Ground-state bootstrap of a double well coupled to two harmonic modes

On the whole of ℝ³, with ħ = 1, H = ½(p_x² + p_y² + p_z²) + V and
  V = 0.5(x² − 1)² + (y − x²/2)² + 2z² + 3x²z².
Bound the ground energy E₀ on both sides.

Bounds, including derived ones, are rounded outwards (lower ones down, upper ones up). Widths, growth factors and percentages come from the printed numbers, and keep two significant digits.

Expanded, V = 0.75x⁴ + 3x²z² − x²y − x² + y² + 2z² + 0.5. The ground state is invariant under z → −z and x → −x. The partial derivatives of V are
  V_x = 3x³ + 6xz² − 2xy − 2x
  V_y = −x² + 2y
  V_z = 6x²z + 4z
Stationarity, ⟨[H, O]⟩ = 0, gives
  O = xp_x: ⟨p_x²⟩ = 3⟨x⁴⟩ + 6⟨x²z²⟩ − 2⟨x²y⟩ − 2⟨x²⟩
  O = yp_y: ⟨p_y²⟩ = −⟨x²y⟩ + 2⟨y²⟩
  O = zp_z: ⟨p_z²⟩ = 6⟨x²z²⟩ + 4⟨z²⟩
  O = p_y: −⟨x²⟩ + 2⟨y⟩ = 0
So E₀ = ⟨ε⟩, with ε = 2.25x⁴ + 9x²z² − 2.5x²y − 2x² + 2y² + 4z² + 0.5.

Every state has ⟨O†O⟩ ≥ 0, and the ground state also has ⟨O†[H, O]⟩ ≥ 0, as O cannot lower its energy. For O = ∂_x + W, with a polynomial W, these are ⟨P⟩ ≥ 0 and ⟨N⟩ ≥ 0, where
  P = xV_x + W² − W_x, N = ½V_xx − 2WV_x + 0.5|∇W|², and likewise in the other variables.

From below:
  O = ∂_x + 0.5x: P₁ = 3x⁴ + 6x²z² − 2x²y − 1.75x² − 0.5
  O = ∂_y + 1.4y − 0.7x²: P₂ = 0.49x⁴ − 2.96x²y + 3.96y² − 1.4
  O = ∂_z + 2z: P₃ = 6x²z² + 8z² − 2
  ε − 0.5P₁ − 0.5P₂ − 0.5P₃ = 0.505x⁴ + 3x²z² − 0.02x²y − 1.125x² + 0.02y² + 2.45
This equals 1.8 + 3x²z² + vᵀGv, where the positive pivots of G's Gaussian elimination show that it is a sum of squares:
  v = (y, x², 1), G = [0.02, −0.01, 0; −0.01, 0.505, −0.5625; 0, −0.5625, 0.65], pivots ≈ 0.020, 0.50, 0.017
Hence E₀ ≥ 1.8.

From above:
  O = ∂_x + 3.7x: N₄ = −22.2x⁴ − 44.4x²z² + 14.8x²y + 19.3x² + 3z² − y + 5.845
  O = ∂_y + 1.4y + 0.1x²: N₅ = 0.2x⁴ + 2.4x²y + 0.02x² − 5.6y² + 1.98
  O = ∂_z + 3.7z: N₆ = −44.4x²z² + 3x² − 29.6z² + 8.845
  −ε − 0.114N₄ − 0.36N₅ − 0.147N₆ − 0.027V_y = 0.2088x⁴ + 2.5884x²z² − 0.0512x²y − 0.6214x² + 0.016y² + 0.0092z² + 0.06y − 3.179345
This equals −3.7 + 0.0092z² + 2.5884x²z² + vᵀGv:
  v = (y, x², 1), G = [0.016, −0.0256, 0.03; −0.0256, 0.2088, −0.3107; 0.03, −0.3107, 0.520655], pivots ≈ 0.016, 0.17, 0.053
Hence E₀ ≤ 3.7.

Give weight 1 to x and z and weight 2 to y and each momentum. Both conditions, for all O up to a total weight, and stationarity, for products of two such O, form a semidefinite program in the moments. Its least and greatest ⟨H⟩ bound E₀, and its duals are checked exactly. The width between the bounds is relative to the zero-point energy, E₀ − min V ≈ 2.63.

constraints | free moments | lower | upper | width | seconds
⟨V⟩ with position moments only | 9 | 0 | none | — | 0.09
weight 2, without ⟨O†[H, O]⟩ ≥ 0 | 8 | 1.82 | none | — | 0.1
weight 2 (10 operators) | 8 | 1.82 | 3.63 | 0.69 | 0.2
weight 3 (22 operators) | 21 | 2.6233 | 2.74 | 0.044 | 0.3
weight 4 (49 operators) | 41 | 2.631933 | 2.63246 | 2.0×10⁻⁴ | 0.9
weight 5 (91 operators) | 84 | 2.63196277 | 2.6319651 | 8.9×10⁻⁷ | 5
weight 6 (168 operators) | 137 | 2.63196323 | 2.63196325 | 7.6×10⁻⁹ | 34

Trial states give E₀ ≤ 2.670 (Hartree product) and E₀ ≤ 2.63196326 (24 oscillator states a variable). The bootstrap's upper bound passes the first at weight 4.

With constraints left out at weight 4, each bound's distance from the opposite end of the best interval, [2.63196323, 2.63196325], grows by the factor in brackets:

restriction | lower | upper
no product of two momenta | 2.63128 (×23) | 2.6342 (×4.5)
no O above weight 2 mixes variables | 2.596 (×1200) | 2.78 (×300)
no O above weight 2 mixes three variables | 2.631928 (×1.2) | 2.6335 (×3.1)
⟨O†O⟩ only to weight 3 | 2.6296 (×78) | 2.645 (×26)
no O of weight 4 acts on z | 2.63119 (×26) | 2.661 (×58)

The same constraints bound other means. The further columns are uncertified.

mean of | certified at weight 4 | a loose optimum at weight 2, without ⟨O†[H, O]⟩ ≥ 0 | Hartree product state
y | [0.20672, 0.20699] | 0.55 | 0.19
x² | [0.41344, 0.41397] | 1.10 | 0.38
y² | [0.41137, 0.41147] | 0.66 | 0.39
z² | [0.20374, 0.20390] | 0.25 | 0.20
x²y² | [0.19813, 0.19842] | not fixed | 0.15
y²z² | [0.08213, 0.08220] | not fixed | 0.078
x²z² | [0.07196, 0.07213] | 0 within 10⁻⁴ | 0.077
x⁴ | [0.44388, 0.44447] | 1.22 | 0.38
p_x² | [0.67605, 0.67677] | 0.23 | 0.69

The covariance of x² and y² is in [0.02779, 0.02835], so they are correlated. A Gaussian with variances 0.35, 0.35 and 0.2, centred at (0, 0.18, 0), gives E₀ ≤ 2.6944, above the best upper bound by 2.4% of the zero-point energy. The harmonic approximation min V + ½Σω, with min V ≈ 0 and ω ≈ 1.08, 2.61, 3.16, gives 3.425, which is provably too high.